An electron in a layer with a magnetic field and a Robin wall: Temple and Lehmann bounds

In effective atomic units, H = −½ d²/dz² + ½z² acts in the 1D continuum region 0 < z < 2, with ∂ψ/∂z = −0.25ψ at z = 0 and ψ = 0 at z = 2. A magnetic field B = 1 lies in the plane of the walls, and the momentum along them centres its parabola at z = 0. Enclose E, the second level.

Bounds, including intermediate ones, are rounded outwards (lower ones down, upper ones up). Gaps and percentages come from the printed numbers.

If E < ρ ≤ E₃, the third level, then (H − E)(H − ρ) ≥ 0. That gives Temple's E ≥ ⟨H⟩ − variance/(ρ − ⟨H⟩) whenever ⟨H⟩ < ρ. Since ½z² ≥ 0, and the third level without it is at least 7.585, E₃ ≥ 7.585. Rounding down, take ρ = 7.5.

Put z = 2x and write ψ = f(x). On 0 < x < 1,
  Hf = [−f″ + 16x² f]/8.
The measure is dx, and f needs f′(0) = −½f(0) and f(1) = 0. The first three basis functions are
  f₁ = 2 − x − x²,  Hf₁ = 1/4 + 4x² − 2x³ − 2x⁴
  f₂ = x² − x³,  Hf₂ = −1/4 + (3/4)x + 2x⁴ − 2x⁵
  f₃ = x³ − x⁴,  Hf₃ = −(3/4)x + (3/2)x² + 2x⁵ − 2x⁶
i, j | ⟨fᵢ, fⱼ⟩ | ⟨fᵢ, Hfⱼ⟩ | ⟨Hfᵢ, Hfⱼ⟩
1, 1 | 17/10 | 199/280 | 547/1008
1, 2 | 1/12 | 17/240 | 613/3360
2, 2 | 1/105 | 31/1260 | 1205/11088
1, 3 | 3/70 | 223/5040 | 51/352
2, 3 | 1/168 | 13/720 | 39/385
3, 3 | 1/252 | 409/27720 | 1643/15015

The 2×2 secular equation 26096ε² − 103832ε + 35191 = 0 has roots 0.37410 and 3.6048 (rounded up), so E ≤ 3.6048. Lehmann's vector, which maximizes the Temple bound, is near
  f = f₁ − 22f₂ = 2 − x − 23x² + 22x³,
  Hf = 23/4 − (33/2)x + 4x² − 2x³ − 46x⁴ + 44x⁵,
with ⟨H⟩ = 4789/1332 ≈ 3.595 and variance 4.144. Subtracting 4.144/3.905 ≈ 1.061 gives E ≥ 2.53.
The 3×3 secular equation ε³ − 13.1613ε² + 36.0473ε − 11.6582 ≈ 0 has roots 0.37270, 3.2950 and 9.4937 (rounded up), so E ≤ 3.2950. Lehmann's vector is near
  f = 2f₁ − 70f₂ + 47f₃ = 4 − 2x − 72x² + 117x³ − 47x⁴,
  Hf = 18 − (351/4)x + (157/2)x² − 4x³ − 144x⁴ + 234x⁵ − 94x⁶,
with ⟨H⟩ = 711597/215930 ≈ 3.29550 and variance 0.1813. Subtracting 0.1813/4.205 ≈ 0.04312 gives E ≥ 3.2523.

More polynomials close the gap, which is given relative to Δ = E₃ − E ≈ 4.96:
functions | Ritz upper | Temple with Ritz's vector | Lehmann lower | gap/Δ | seconds
2 | 3.7 | 2.5 | 2.5 | 0.24 | 0.003
3 | 3.295 | 3.251 | 3.252 | 0.0087 | 0.003
4 | 3.290 | 3.235 | 3.267 | 0.0046 | 0.005
5 | 3.28414 | 3.28358 | 3.28387 | 5.4e-5 | 0.006
7 | 3.2841201 | 3.2841111 | 3.2841167 | 6.9e-7 | 0.01
9 | 3.284119892 | 3.284119847 | 3.284119875 | 3.4e-9 | 0.02

The lower bound that each floor gives, with three functions (the last is min Hψ/ψ for a polynomial with two nodes):
floor | ρ | Lehmann
potential's minimum | 7.585 | 3.2536
local energy | 8.24 | 3.2591
At ρ = 7.5, raising the lower bound from 3.252 to 3.284119875 closes 75% of the 3-function gap.

Local-energy bounds on the same level as the outer wall moves:
outer wall's z | lower | upper
1.4 | 5.7949 | 5.7950
1.8 | 3.8009 | 3.8010
2 | 3.2841 | 3.2842
2.6 | 2.5891 | 2.5892